Bounds on the pair-binding energy of a 12-site piece of the triangular lattice in the attractive Hubbard model

The sites, with one orbital each, lie on a triangular grid:

     1
   2   3       4   5
 6   7   8   9      10  11
                      12

The 16 nearest-neighbour bonds are 1–2–3, 4–5, 6–7–8–9, 10–11–12, 1–3, 2–6, 2–7, 3–7, 3–8, 4–9, 5–10 and 10–12. The Hamiltonian is H = −t Σ hᵢⱼ + U Σ nᵢ↑nᵢ↓, where hᵢⱼ = Σσ (c†ᵢσ cⱼσ + h.c.) hops along a bond. Here t = 1 and U = −2, so energies are in units of t.

E(N) is the lowest energy of this finite lattice model with N electrons and any spin. We bound Δ = E(12) + E(10) − 2E(11).

Bounds are rounded outwards (lower ones down, upper ones up). Differences and percentages come from the printed numbers.

The one-electron levels are −3.2708, −2.2316, −1.5511, −0.8147, −0.6180, 0, 0.8700, 1, 1.3839, 1.6180, 1.6513 and 1.9630, so 11 free electrons leave an open shell, with one in the orbital at 0. Site by site, the frontier orbital is (0.24, 0.24, −0.24, 0.24, −0.47, 0.24, −0.24, −0.24, 0.47, −0.24, 0.24, 0.24) at 0.

energy | N = 10 | N = 11 | N = 12 | second difference
free electrons | −16.9724 | −16.9724 | −16.9724 | 0.0000
least interaction energy | −10 | −10 | −12 | −2
best determinant found (upper bounds) | −21.345 | −22.154 | −23.310 | −0.347
Lanczos vector (upper bounds) | −22.007 | −22.768 | −23.948 | −0.419

The Lanczos vectors have spins 0, 1/2 and 0. To prove Δ < 0, a lower bound on E(11) must exceed the mean of its neighbours' upper bounds, −22.9775. For each N we minimize ⟨H⟩ over moments for which ⟨A†B⟩ is a positive semidefinite matrix and ⟨A†(Σnᵢ − N)⟩ = 0, averaging over the four permutations of the sites that preserve H, and verify the dual solution in interval arithmetic. For N = 11 every multiplet has a member with total Sᶻ = ½, so that is fixed too. Rung 0 draws A and B from 1, cᵢσ, nᵢ, nᵢ↑nᵢ↓, cᵢ↑cᵢ↓ and the spins Sᵢ, and each later rung adds a family, all together with adjoints, spin-rotated images and i ↔ j.

rung | added | most moments | seconds | E(10) ≥ | E(11) ≥ | E(12) ≥ | Δ ≥ | Δ ≤
0 | – | 538 | 0.3 | −26.973 | −26.973 | −28.973 | −10.410 | 7.991
1 | nᵢ↓cᵢ↑ on the 12 sites | 772 | 0.5 | −22.488 | −23.304 | −24.431 | −1.383 | 0.653
2 | c†ⱼ↓cᵢ↑cᵢ↓ on the 16 bonds | 1812 | 4.0 | −22.432 | −23.169 | −24.325 | −1.221 | 0.383
3 | nᵢcⱼ↑ on the 16 bonds | 3444 | 20 | −22.176 | −22.946 | −24.094 | −0.734 | −0.063

Rung 3 is the first to prove Δ < 0, so no chemical potential makes N = 11 the ground state. Moving one electron between two separate copies that hold 11 each lowers their total energy by 0.063 to 0.734. The last brackets on the three energies are 0.169, 0.178 and 0.146 wide, which makes that on Δ 0.671 wide, or 160% of the trial states' |Δ|.

Rung 2 gives these bounds when it is told less about the sector. With only the mean number fixed, it admits an equal mixture of 10 and 12 electrons, so no list of operators could prove Δ < 0.

rung 2 with | E(10) ≥ | E(11) ≥ | E(12) ≥ | Δ ≥ | Δ ≤
no condition on Sᶻ | −22.432 | −23.502 | −24.325 | −1.221 | 1.049
only ⟨Σnᵢ⟩ = N | −22.432 | −23.503 | −24.325 | −1.221 | 1.051

These are some of the last rung's uncertified moments, with the symmetry-averaged trial states' in brackets.

moment | N = 10 | N = 11 | N = 12
⟨n₁⟩ | 1.090 (1.132) | 1.160 (1.192) | 1.253 (1.272)
⟨n₂⟩ | 0.682 (0.671) | 0.711 (0.691) | 0.748 (0.737)
⟨n₃⟩ | 0.719 (0.702) | 0.775 (0.757) | 0.819 (0.800)
⟨n₄⟩ | 0.950 (0.974) | 0.963 (0.935) | 0.987 (0.940)
⟨n₅⟩ | 0.889 (0.855) | 1.156 (1.190) | 1.406 (1.459)
⟨n₈⟩ | 1.023 (1.085) | 1.037 (1.053) | 1.136 (1.146)
⟨n₉⟩ | 0.775 (0.707) | 1.035 (1.030) | 1.258 (1.292)
Σ⟨nᵢ↑nᵢ↓⟩ | 3.013 (2.907) | 3.385 (3.240) | 3.988 (3.887)

Around other electron numbers, rung 2 gives:

N | E(N) ≥ | E(N) ≤ | Δ ≥ | trial Δ | Δ ≤
7 | −17.838 | −17.510 | – | – | –
8 | −19.715 | −19.292 | −0.103 | 0.769 | 1.615
9 | −20.849 | −20.305 | −1.537 | −0.689 | 0.399
10 | −22.432 | −22.007 | −0.004 | 0.941 | 1.791
11 | −23.169 | −22.768 | −1.221 | −0.419 | 0.383
12 | −24.325 | −23.948 | 0.188 | 1.105 | 1.859
13 | −24.539 | −24.023 | −1.468 | −0.502 | 0.530
14 | −25.189 | −24.600 | −0.533 | 0.581 | 1.759
15 | −25.194 | −24.596 | – | – | –